Anharmonic zero-point energy of FNS

In dimensionless normal coordinates q ∈ ℝ³, without rotational and Coriolis terms, model FNS by H = Σωᵢ(pᵢ² + qᵢ²)/2 + V₃ + V₄ + 0.015Σqᵢ⁶, with pᵢ = −i∂ᵢ. In cm⁻¹, ω₁ = 1108 (N–S stretch), ω₂ = 677 (N–F stretch) and ω₃ = 460 (bend), and

V₃ = −58q₁³ + 42q₁²q₂ − 21q₁²q₃ + 15q₁q₂² − 62q₂³ − 34q₂²q₃ − 25q₂q₃² − 11q₃³,
V₄ = 4.1q₁⁴ − 5.7q₁³q₂ − 1.5q₁²q₂² − 2.2q₁²q₃² + 9.1q₂⁴ + 11q₂³q₃ + 0.92q₂²q₃² + 0.21q₃⁴.

These are the leading terms, rounded, of a fit to B3LYP/def2-TZVPP gradients, and the sextic wall is added by hand. Bound the lowest eigenvalue E. All claims are about this model, not about experiment.

Bounds, including any figure marked "at least", are rounded outwards (lower ones down, upper ones up), and the threshold for t is rounded up. Widths and percentages come from the printed numbers.

The wall is needed. Without it, the potential along q = t(0, 1, −1) is 568.5t² − 42t³ − 0.77t⁴, negative beyond t = 11.3, so a wave packet moved out there has arbitrarily low energy.

The harmonic ground state has energy 1122.5, plus ¾(4.1 + 9.1 + 0.21) + ¼(−1.5 − 2.2 + 0.92) = 9.3625 from V₄ and 0.084375 from the wall. So E ≤ 1131.946875. At second order, V₃'s mean slopes lower this by 79.5²/2216 + 84.5²/1354 + 44²/920 = 10.23, and its three-quantum states by 2.72 (1.42 from q₂³). The result, 1119.00, is no bound.

For polynomials Wᵢ(q), ‖(∂ᵢ + Wᵢ)ψ‖² ≥ 0 says that pᵢ² ≥ ∂ᵢWᵢ − Wᵢ². So E ≥ L if the potential plus Σωᵢ(∂ᵢWᵢ − Wᵢ²)/2 − L is a sum of squares. A semidefinite program finds W and a Gram matrix of size 20, which are then made exact and checked. The slack is the distance from L to the best upper bound, 1119.71, relative to the 12.2 by which the harmonic state lies above that.

terms in Wᵢ | coefficients | L | slack | time
linear | 12 | 831.0 | 2370% | 100 ms
linear, and qᵢ², qᵢ³ | 18 | 1066.7 | 435% | 90 ms
any quadratic (without qᵢ³) | 30 | 1065.7 | 443% | 100 ms
cubic in qᵢ and one other mode | 48 | 1116.8 | 24% | 100 ms
any cubic | 60 | 1116.8 | 24% | 200 ms

Ritz's method gives E ≤ 1122.04 with up to 2 quanta (10 states), 1119.73 with up to 4 quanta (35 states) and 1119.71 with up to 6 quanta (84 states). Up to 14 quanta change none of these digits.

The last certificate's largest terms are

W₁ ≈ 0.999q₁ − 0.052q₁² − 0.05 + 0.03q₁q₂ − 0.013q₁q₃
W₂ ≈ 1.005q₂ − 0.087q₂² − 0.074 − 0.036q₂q₃ − 0.016q₃²
W₃ ≈ 0.995q₃ − 0.067 − 0.03q₂q₃ − 0.024q₃² − 0.015q₁²

To first order, −62q₂³ calls for 3·(−62)/2031 = −0.092 as the coefficient of q₂² in W₂; the optimum has −0.087. The dual program is a relaxation: it minimizes the energy over moments of q that obey just these inequalities. The next table gives the fall in L when one Wᵢ alone is kept linear, and uncertified moments for linear W / cubic W / the best Ritz state.

mode | loss | ⟨q⟩ | ⟨q²⟩ | ⟨q⁴⟩
1 (1108) | 110 | 0.039 / 0.072 / 0.072 | 0.669 / 0.508 / 0.508 | 39.34 / 0.64 / 0.78
2 (677) | 52 | 0.048 / 0.121 / 0.117 | 0.631 / 0.526 / 0.518 | 26.67 / 0.46 / 0.82
3 (460) | 27 | 0.060 / 0.096 / 0.094 | 0.985 / 0.519 / 0.517 | 46.13 / 0.81 / 0.81

Of the first row's slack, the second row (one-mode terms) removes 82%, and the fourth (those and pairs of modes) 99.0%. For this model of FNS, 1116.8 ≤ E ≤ 1119.71, a width of 0.26% of E. The harmonic value 1122.5 is too high by at least 2.7, and the second-order one is not excluded. With the wall raised from 0.015, the same methods give [1117.9, 1119.9] (width 2.0) at 0.045 and [1119.2, 1120.6] (width 1.4) at 0.15.

Gaps and ratios use the printed bounds unless stated. Intermediate decimals and uncertified values are each rounded from full precision. The final lower bound is the row 'any cubic', and needs its whole certificate, not just the terms printed.